Onsager's bound for 8 ions in a quartic trap

8 classical point ions move in three dimensions, each of charge q = 1. A pair at distance r has the energy qq′/r, and the trap gives each particle ρ⁴/4 + ρ²/2, where ρ is its distance from the centre. Enclose the lowest energy E₀.

Bounds are rounded outwards (lower ones down, upper ones up). Gaps come from the printed bounds.

Onsager's idea is to smear each charge over a ball of radius a. By Newton's theorem that can only lower the repulsions, and it adds the self-energy 3q²/(5a). The result is a charged fluid, whose energy is convex in its density, so it can't lie below the fluid's equilibrium.

Averaging over the ball takes ρ² to ρ² + (3/5)a² and ρ⁴ to ρ⁴ + 2a²ρ² + (3/7)a⁴. With a = 0.71 (the best in a scan by steps of 0.01), a ball in the well W = ρ⁴/4 + 0.4959ρ²/2 thus has the true trap energy plus 0.10222. In equilibrium Gauss's law puts the charge y = ρ²W′ = ρ⁵ + 0.4959ρ³ within ρ, so the fluid runs from ρ = 0 to R = 1.4531, where y = 8. Its energy ∫ (y/ρ + W) dy is the rise of 0.694444ρ⁹ + 0.796982ρ⁷ + 0.221325ρ⁵ between them, which is 32.394 with the unrounded edges and coefficients. Correcting 8 trap energies, and removing 8 self-energies of 0.84507, gives E₀ ≥ 24.815. These other radii do worse:
a | coefficient of ρ²/2 | inner edge | outer edge | self-energy | lower bound
0.41 | 0.8319 | 0 | 1.414 | 1.4634 | 22.22
0.51 | 0.7399 | 0 | 1.424 | 1.1765 | 23.85
0.61 | 0.6279 | 0 | 1.437 | 0.9836 | 24.60
0.81 | 0.3439 | 0 | 1.472 | 0.7407 | 24.65
0.91 | 0.1719 | 0 | 1.493 | 0.6593 | 24.22
1.11 | −0.2321 | 0.482 | 1.547 | 0.5405 | 22.81

The best of 300 numerical descents gives 24.815 ≤ E₀ ≤ 25.580. Its particles lie at these ρ:
fluid | crystal | 2a | median distance to the nearest particle
0.00–1.45 | 8 at 1.05 | 1.42 | 1.23

Overlapping balls account for 0.7% of the gap (uncertified, from unrounded values): 16 pairs within 1.42, the closest at 1.23. The rest is the smeared crystal's energy above the fluid's. Relative to the correlation energy, 9.609, by which the crystal undercuts the 35.189 of a fluid in the true trap, the gap is 8.0%.